The equation of state of the t–J model on the dimerized chain

Spin-½ electrons move on an infinite one-dimensional lattice with sites A and B in each cell, and the operators c are projected so that no site is doubly occupied. Each cell's bonds, with the far end's cell offset in brackets, are of two types:
  α (strong): A–B, with t = 1, J = 0.5
  β (weak): B–A(1), with t = 0.3, J = 0.04
Each site has two bonds.

  H = Σ_bonds [−t T_ij + J(S_i·S_j − (1/4) n_i n_j)],

with T_ij = Σ_σ (c†_iσ c_jσ + h.c.), n_i = n_i↑ + n_i↓ and S_i the spin at i. Let e(n) be the ground-state energy per site at n electrons per site. What do bounds on it prove about the chemical potential, the charge gap at n = 1/2 and phase separation?

Bounds are rounded outwards (lower ones down, upper ones up), the lines' intercepts down and trial values Φ up. Percentages come from the printed numbers.

Lower bounds come from Anderson's argument. In a symmetry-averaged state equivalent terms have equal means, so one cell of H − μ Σ n_i has the same mean as any cluster operator h with the same total coefficient for each type of term. That mean is at least the lowest level of h over all particle numbers. All sites are equivalent. The coefficients are optimized on the sites A0 B0 A1 B1 A2, and then on A0 B0 A1 B1 A2 B2 A3 B3 A4 B4, there with T_ij and S_i·S_j allowed on further pairs, in 8 s a point. Sites are named by position, so B1 is site B of cell 1. Upper bounds are from matrix-product states of bond dimension up to 56. The gap between the two is given relative to the energy that the upper bound gains over uncorrelated sites, filled at random.

At n = 1/2, with sites numbered from 1 as listed, the coefficients on five sites, at μ = −0.223, round to
  h = −0.239 T_12 − 0.761 T_34 − 0.167 T_23 − 0.133 T_45 + 0.198 S_1·S_2 + 0.302 S_3·S_4 + 0.021 S_2·S_3 + 0.019 S_4·S_5 − 0.096 n_1 n_2 − 0.029 n_3 n_4 − 0.004 n_2 n_3 − 0.006 n_4 n_5 + 0.103 n_1 + 0.111 n_2 + 0.113 n_3 + 0.114 n_4 + 0.005 n_5.
With 0, 1, 2, … electrons the lowest levels are about 0.00, −0.68, −0.819, −0.819, −0.71, −0.06. The proved minimum gives e ≥ [−0.8188 − 0.223]/2 = −0.5209.

The table's other lower bounds, including all those on 10 sites, come from separate certificates that are not shown. Unless stated otherwise, what follows uses the better lower bound in each row. Each certificate holds at every density, as a line of slope μ below e(n).
n | lower bound, 5 sites | lower bound, 10 sites | upper bound | uncorrelated sites | gap | the better bound's line
1/6 | −0.2167 | −0.2118 | −0.2100 | −0.0019 | 0.86% | −0.0108 − 1.206n
1/4 | −0.3133 | −0.3058 | −0.3035 | −0.0042 | 0.77% | −0.0403 − 1.062n
1/3 | −0.3959 | −0.3881 | −0.3854 | −0.0075 | 0.71% | −0.0895 − 0.896n
1/2 | −0.5209 | −0.5177 | −0.5172 | −0.0169 | 0.10% | −0.3977 − 0.24n
2/3 | −0.4709 | −0.4625 | −0.4597 | −0.0300 | 0.65% | −0.7545 + 0.438n
3/4 | −0.4288 | −0.4202 | −0.4179 | −0.0380 | 0.61% | −0.841 + 0.561n
5/6 | −0.3765 | −0.3696 | −0.3681 | −0.0469 | 0.47% | −0.918 + 0.658n
Exactly, e(0) = 0.

Since e is convex, its slopes on either side of n lie between those of any chords to a lower and a higher density. The best chords give:
  n = 1/6: μ ≥ (−0.2118 − 0)/(1/6) ≥ −1.28 and μ ≤ (−0.3035 + 0.2118)/(1/12) ≤ −1.10
  n = 1/4: μ ≥ (−0.3058 + 0.2100)/(1/12) ≥ −1.15 and μ ≤ (−0.3854 + 0.3058)/(1/12) ≤ −0.95
  n = 1/3: μ ≥ (−0.3881 + 0.3035)/(1/12) ≥ −1.02 and μ ≤ (−0.5172 + 0.3881)/(1/6) ≤ −0.77
  n = 1/2: μ ≥ (−0.5177 + 0.3854)/(1/6) ≥ −0.80 and μ ≤ (−0.4597 + 0.5177)/(1/6) ≤ 0.35
  n = 2/3: μ ≥ (−0.4625 + 0.5172)/(1/6) ≥ 0.32 and μ ≤ (−0.4179 + 0.4625)/(1/12) ≤ 0.54
  n = 3/4: μ ≥ (−0.4202 + 0.4597)/(1/12) ≥ 0.47 and μ ≤ (−0.3681 + 0.4202)/(1/12) ≤ 0.63
  n = 5/6: μ ≥ (−0.3696 + 0.4179)/(1/12) ≥ 0.57
The charge gap at n = 1/2, the jump of the slope, is at most 0.35 + 0.80 = 1.15. Chords cannot show that it is positive.

If two densities coexist, e is linear between them. That rules out these pairs, and any that enclose them:
  0 and 1/4: mixed with weights 1/3 and 2/3, they have energy at least −0.2039, but e(1/6) ≤ −0.2100;
  1/6 and 1/3: mixed with weights 1/2 and 1/2, they have energy at least −0.3000, but e(1/4) ≤ −0.3035;
  1/4 and 1/2: mixed with weights 2/3 and 1/3, they have energy at least −0.3765, but e(1/3) ≤ −0.3854;
  1/3 and 2/3: mixed with weights 1/2 and 1/2, they have energy at least −0.4253, but e(1/2) ≤ −0.5172;
  1/2 and 3/4: mixed with weights 1/3 and 2/3, they have energy at least −0.4527, but e(2/3) ≤ −0.4597;
  2/3 and 5/6: mixed with weights 1/2 and 1/2, they have energy at least −0.4161, but e(3/4) ≤ −0.4179.

At a given μ the density minimizes e − μn. A line a + sn and a trial value Φ of e − μn then require a + (s − μ)n ≤ Φ.
  At μ = −0.8 the state with n = 1/3 reaches −0.1187, so n ≥ (−0.1187 + 0.0895)/(−0.896 + 0.8) ≥ 0.30 and n ≤ (−0.1187 + 0.3977)/(−0.24 + 0.8) ≤ 0.50.
  At μ = −0.5 the state with n = 1/2 reaches −0.2672, so n ≥ (−0.2672 + 0.0895)/(−0.896 + 0.5) ≥ 0.44 and n ≤ (−0.2672 + 0.3977)/(−0.24 + 0.5) ≤ 0.51.
  At μ = −0.1 the state with n = 1/2 reaches −0.4672, so n ≥ (−0.4672 + 0.3977)/(−0.24 + 0.1) ≥ 0.49 and n ≤ (−0.4672 + 0.7545)/(0.438 + 0.1) ≤ 0.54.
  At μ = 0.3 the state with n = 1/2 reaches −0.6672, so n ≥ (−0.6672 + 0.3977)/(−0.24 − 0.3) ≥ 0.49 and n ≤ (−0.6672 + 0.7545)/(0.438 − 0.3) ≤ 0.64.